A moment bootstrap for the Kondo–Heisenberg model on the three-leg ladder at n = 1

Spin-½ electrons move on an infinite one-dimensional lattice with sites A, B and C in each cell. Each site i also has a localized spin ½, labelled i′. Each cell's bonds, with the far end's cell offset in brackets, are of three types:
  α (legs): A–A(1), C–C(1)
  β (legs): B–B(1)
  γ (rungs): A–B, B–C
Coordination numbers are 3 for A and C, and 4 for B.

  H = Σ_bonds [−t T_ij + J′ S_i′·S_j′] + Σ_sites J_K S_i·S_i′,

with T_ij = Σ_σ (c†_iσ c_jσ + h.c.), q_i = n_i − 1 and S_i the spin at i. Here t = 1, J′ = 2 and J_K = 4. There is n = 1 electron per site, and e is the ground-state energy per site. Which families of operators raise the lower bound on e most?

Bounds on e are rounded outwards (lower ones down, upper ones up). Gaps and percentages come from the rounded bounds.

For any operators O_a, the matrix ⟨O_a† O_b⟩ is positive semidefinite. The expectation values (moments) of a ground state averaged over the symmetries of H, particle–hole included, obey this. So the least energy of all symmetric moments that do, and that have the given density, is a lower bound, which a sum of squares certifies. Sites are named by position, so B1 is site B of cell 1. The equations of motion
  [c↑(A1), H] = −[c↑(A0) + c↑(B1) + c↑(A2)] + 2(S(A1′)·σ c(A1))↑,
  [c↑(B1), H] = −[c↑(B0) + c↑(A1) + c↑(C1) + c↑(B2)] + 2(S(B1′)·σ c(B1))↑
suggest which O to try, with σ the Pauli matrices.

Positive density matrices on single bonds, kept throughout, give e ≥ −6.1481. At that optimum the amplitudes g = ⟨c†_i↑ c_j↑⟩ around the unprimed orbital of site B have Σg² = 4 × 0.4672² ≈ 0.873, above Pauli's limit ⟨n↑⟩(1 − ⟨n↑⟩) = 0.500 × 0.500 ≈ 0.250. Operators are taken from windows: those of radius 0 to 2, counted in bonds, around the sites A0 B0 hold 2, 7 and 13 sites. Taking as O every c_i and c†_i in the largest window gives −5.1183. That optimum has Σg² = 2 × 0.2343² + 2 × 0.1963² ≈ 0.187. The orbital is empty, spin up, spin down or doubly occupied with probabilities 0.0416, 0.4584, 0.4584 and 0.0416, for which Cauchy–Schwarz allows 0.4584(√0.0416 + √0.0416)² ≈ 0.076, so no state has these moments. Adding b_iσ = (2n_i,−σ − 1)c_iσ and S_i′ c_i gives −4.6593. With windows of radius 0, 1 and 2 this bound is −6.1481, −4.7710 and −4.6593.

Upper bounds come from trial states. Uncorrelated sites, filled at random so as to minimize just the on-site terms, have energy −3. A Fermi sea among frozen local spins (hardly any net spin) gives e ≤ −2.7410. Matrix-product states of bond dimension 16, 40 and 100 give e ≤ −3.4230, −3.5749 and −3.6286. A gap is the distance from a lower bound to −3.6286, relative to the energy −3 + 3.6286 = 0.6286 gained over the uncorrelated sites.

Each round now tries every remaining family and keeps the best. One-site operators fill the window of radius 2, and the others that of radius 1, which has 8 bonds. Here a pair i, j is a bond; a triple i, j, k is any three connected sites; l is two bonds from i. Adjoints and all spin components are included, and an index may be primed. A ground state also has ⟨[H, O]⟩ = 0, which is tried for number-conserving O of low degree whose equation needs no new moments. Trials above a size limit were skipped. Each entry is the rise of the rounded lower bound, in percent of the distance 1.0307 from −4.6593 to the upper bound, and 0 stands for anything under 0.05.
family | new moments at first | round 1 | round 2 | round 3 | round 4 | round 5
{n_i, n_i², S_i S_i′, S_i, c†_i c_j} | 242 | 21.4 | 0 | not tried | not tried | not tried
{c_i c_i, c_i c_j} | 40 | 0.1 | 0 | 0 | 0 | 0
q_i c_j | 86 | 1.4 | 1.5 | 0.1 | 0.1 | 0.2
S_i c_j | 323 | 37.1 | kept | kept | kept | kept
c†_i c_j c_j | 84 | 0.6 | 1.5 | 0.1 | 0.7 | kept
S_i S_j | 357 | 24.6 | 13.4 | not tried | not tried | not tried
q_i q_j | 16 | 0 | 0 | 0 | 0 | 0
c†_i c_j c_k | 736 | 0.4 | 2.5 | not tried | not tried | not tried
c_i c_j c_k | 137 | 0 | 0 | 0 | 0 | 0
S_i S_l | 537 | 0 | 17.4 | kept | kept | kept
⟨[H, O]⟩ = 0 | 0 | 0.3 | 0.4 | 0.2 | kept | kept
Once S_i c_j is in, the gain from S_i S_l grows from 0% to 17.4%. Once S_i c_j is in, the gain from c†_i c_j c_k grows from 0.4% to 2.5%. Most of what {n_i, n_i², S_i S_i′, S_i, c†_i c_j} offered in round 1 is also supplied by S_i c_j.

In the ladder each row adds to those above it. The last columns are some uncertified means at one optimum. Sums and limits use their unrounded values.
added | moments | largest matrix | seconds for this solve alone | lower bound | gap | S_i·S_i′ on A and C | T_ij on α | S_i′·S_j′ on α | T_ij on γ | S_i′·S_j′ on γ | Σg² | its Cauchy–Schwarz limit
bonds only | 79 | 10 | <0.1 | −6.1481 | 401% | −0.185 | 1.869 | −0.688 | 1.869 | −0.688 | 0.873 | 0.245
c_i | 85 | 13 | <0.1 | −5.1183 | 237% | −0.477 | 1.094 | −0.490 | 0.785 | −0.488 | 0.187 | 0.076
{b_i, S_i′ c_i} | 131 | 39 | <0.1 | −4.6593 | 164% | −0.353 | 0.917 | −0.579 | 0.684 | −0.579 | 0.129 | 0.195
S_i c_j | 454 | 71 | 0.2 | −4.2771 | 103% | −0.328 | 0.924 | −0.487 | 0.713 | −0.504 | 0.151 | 0.231
S_i S_l | 978 | 71 | 0.5 | −4.0974 | 75% | −0.439 | 0.793 | −0.362 | 0.661 | −0.351 | 0.117 | 0.202
⟨[H, O]⟩ = 0 | 978 | 71 | 0.7 | −4.0957 | 74% | −0.435 | 0.800 | −0.365 | 0.666 | −0.355 | 0.118 | 0.205
c†_i c_j c_j | 1124 | 87 | 0.9 | −4.0884 | 73% | −0.429 | 0.798 | −0.371 | 0.658 | −0.361 | 0.116 | 0.197
q_i c_j | 1284 | 103 | 1 | −4.0865 | 73% | −0.426 | 0.800 | −0.374 | 0.659 | −0.362 | 0.116 | 0.196
A spin with four neighbours has Σ_j S_i·S_j ≥ −1.5. In the row '{b_i, S_i′ c_i}', the unprimed orbital of site B holds a spin with probability 0.734, which allows −1.101, yet the sum is −1.522. The later rows respect this to 0.01 on that orbital.

From the bound −4.0865 after round 5, leaving out {b_i, S_i′ c_i} costs 0.5951; S_i c_j costs 0.5413; S_i S_l costs 0.1458; c_i costs 0.1449; ⟨[H, O]⟩ = 0 costs 0.0084; c†_i c_j c_j costs 0.0081; q_i c_j costs 0.0019.

The gap 0.4579 of the best bound splits among the terms of H by the difference of their uncertified means:
term | coefficient per site | mean in the bound | in the best trial state | part of the gap
S_i·S_i′ on A and C | 8/3 | −0.426 | −0.580 | −0.411
S_i·S_i′ on B | 4/3 | −0.392 | −0.531 | −0.185
T_ij on α bonds | −2/3 | 0.800 | 0.456 | 0.229
S_i′·S_j′ on α bonds | 4/3 | −0.374 | −0.155 | 0.292
T_ij on β bonds | −1/3 | 0.703 | 0.393 | 0.103
S_i′·S_j′ on β bonds | 2/3 | −0.359 | −0.155 | 0.136
T_ij on γ bonds | −2/3 | 0.659 | 0.550 | 0.073
S_i′·S_j′ on γ bonds | 4/3 | −0.362 | −0.196 | 0.221

Result: −4.0865 ≤ e ≤ −3.6286, a gap of 73%.